The ground-state spin of Fe₁₂Mn₄ as a truncated tetrahedron with capped hexagons

Sites 1, 2, 3, 4, 6, 7, 8, 9, 11, 12, 14, 16 are Fe³⁺ (s = 5/2); sites 5, 10, 13, 15 are Mn³⁺ (s = 2). H = Σ J Sᵢ·Sⱼ over 42 bonds (model values, cm⁻¹):
J = 20 on 1–2, 1–3, 1–6, 2–3, 2–12, 3–4, 4–8, 4–9, 6–7, 6–14, 7–8, 7–14, 8–9, 9–11, 11–12, 11–16, 12–16, 14–16
J = 10 on the path 12–13–…–16, 1–5, 1–13, 2–10, 2–13, 3–5, 3–10, 4–5, 4–10, 5–6, 5–7, 5–8, 6–13, 7–15, 8–15, 9–10, 9–15, 10–11, 10–12, 11–15, 13–16
Without diagonalizing, which total spin from 0 to 38 has the least energy E(S)? M is the total Sᶻ.

Bounds are rounded outwards (lower ones down, upper ones up). Differences and the percentage come from the printed bounds.

Lieb–Mattis fails on the loop 1–2–3–1, with its 3 antiferromagnetic bonds. A best collinear state turns 2, 3, 6, 8, 11, 14 down and frustrates 16 bonds, for an energy −3450 + 2×1100 = −1250 and |M| = 8. Others tie with it at |M| = 0 and 4. A matrix-product state certifies E(0) ≤ −1849.1. Any sector with a lower bound above that is out.

Split H − 90M into solvable pieces and their symmetry images, whose minima add up to a lower bound. S(A) sums the spins on the sites A. M′ is a piece's own M:
  10 S(1,2,3)² − 30M′ is least at spin 1/2: 10×0.75 − 30×(1/2) = −7.5; likewise S(4,8,9)², S(6,7,14)² and S(11,12,16)²
  5 S(1,5,6)² − 30M′ is least at spin 2: 5×6 − 30×2 = −30 [12 images]
Bonds in several pieces get their full J: 2×10 = 20 on 1–6 (and bonds equivalent by symmetry). The pieces' fields total 3×30 = 90 on every site. Subtract the squares' s(s+1) terms, 2460. The sum is −4×7.5 − 12×30 − 2460 = −2850, so at M = S, E(S) ≥ −2850 + 90S. That reaches −1849.1 at S ≈ 11.12, and excludes S ≥ 12.

A moment bound minimizes ⟨H⟩ requiring only ⟨O†O⟩ ≥ 0 for spin polynomials O of a given degree (at degree 3, scalars and vectors on connected sites), and that S² acts as S(S+1) in the moments used. Optimality adds two facts about a sector's lowest state: ⟨[H, Sᵢ·Sⱼ×Sₖ]⟩ = 0, and ⟨[O, [H, O]]⟩ ≥ 0 for O = Σ c Sᵢ·Sⱼ. Certified bounds on E(S) (costs are for S = 0), with a dash where one wasn't run:
S | multiplets | degree 1 (9 moments, <0.1 s) ≥ | degree 2 (357, 0.5 s) ≥ | + optimality (357, 0.8 s) ≥ | + degree 3 (4109, 38 s) ≥ | trial ≤
0 | 9.1×10⁸ | −2220.1 | −1920.4 | −1915.2 | −1885.5 | −1849.1
1 | 2.7×10⁹ | −2225.1 | −1923.0 | −1919.4 | −1891.0 | −1844.3
2 | 4.3×10⁹ | −2235.1 | −1927.4 | −1923.2 | −1895.7 | −1840.2
3 | 5.6×10⁹ | −2243.2 | −1930.6 | −1923.3 | −1896.2 | −1837.4
4 | 6.6×10⁹ | −2242.8 | −1925.8 | −1916.5 | −1889.9 | −1831.7
5 | 7.2×10⁹ | −2233.9 | −1912.4 | −1901.9 | −1876.1 | −1825.5
6 | 7.5×10⁹ | −2216.7 | −1890.5 | −1879.1 | −1854.1 | −1808.5
7 | 7.4×10⁹ | −2191.1 | −1859.8 | −1847.9 | – | –
8 | 7.0×10⁹ | −2157.2 | −1819.2 | – | – | –
9 | 6.4×10⁹ | −2114.9 | −1768.9 | – | – | –
10 | 5.7×10⁹ | −2064.3 | −1709.9 | – | – | –
11 | 4.9×10⁹ | −2005.3 | −1642.3 | – | – | –
The spins not listed are already excluded.

Degree 1 removes none; degree 2 removes S = 8 to 11; optimality removes S = 7; degree 3 removes none. E(0) is enclosed to 36.4 cm⁻¹ (2.0% of 1849.1). The bounds don't decide among S = 0 to 6. The trial energy for S = 1 is 4.8 cm⁻¹ above that for 0, and E(1) is enclosed to 46.7.

Uncertified, symmetrized ⟨Sᵢ·Sⱼ⟩ at S = 0 in the last relaxation (trial state in brackets), for one bond of each symmetry class: −3.62 (−3.59) on 1–2, −1.05 (−0.93) on 1–5, −6.37 (−6.36) on 1–6.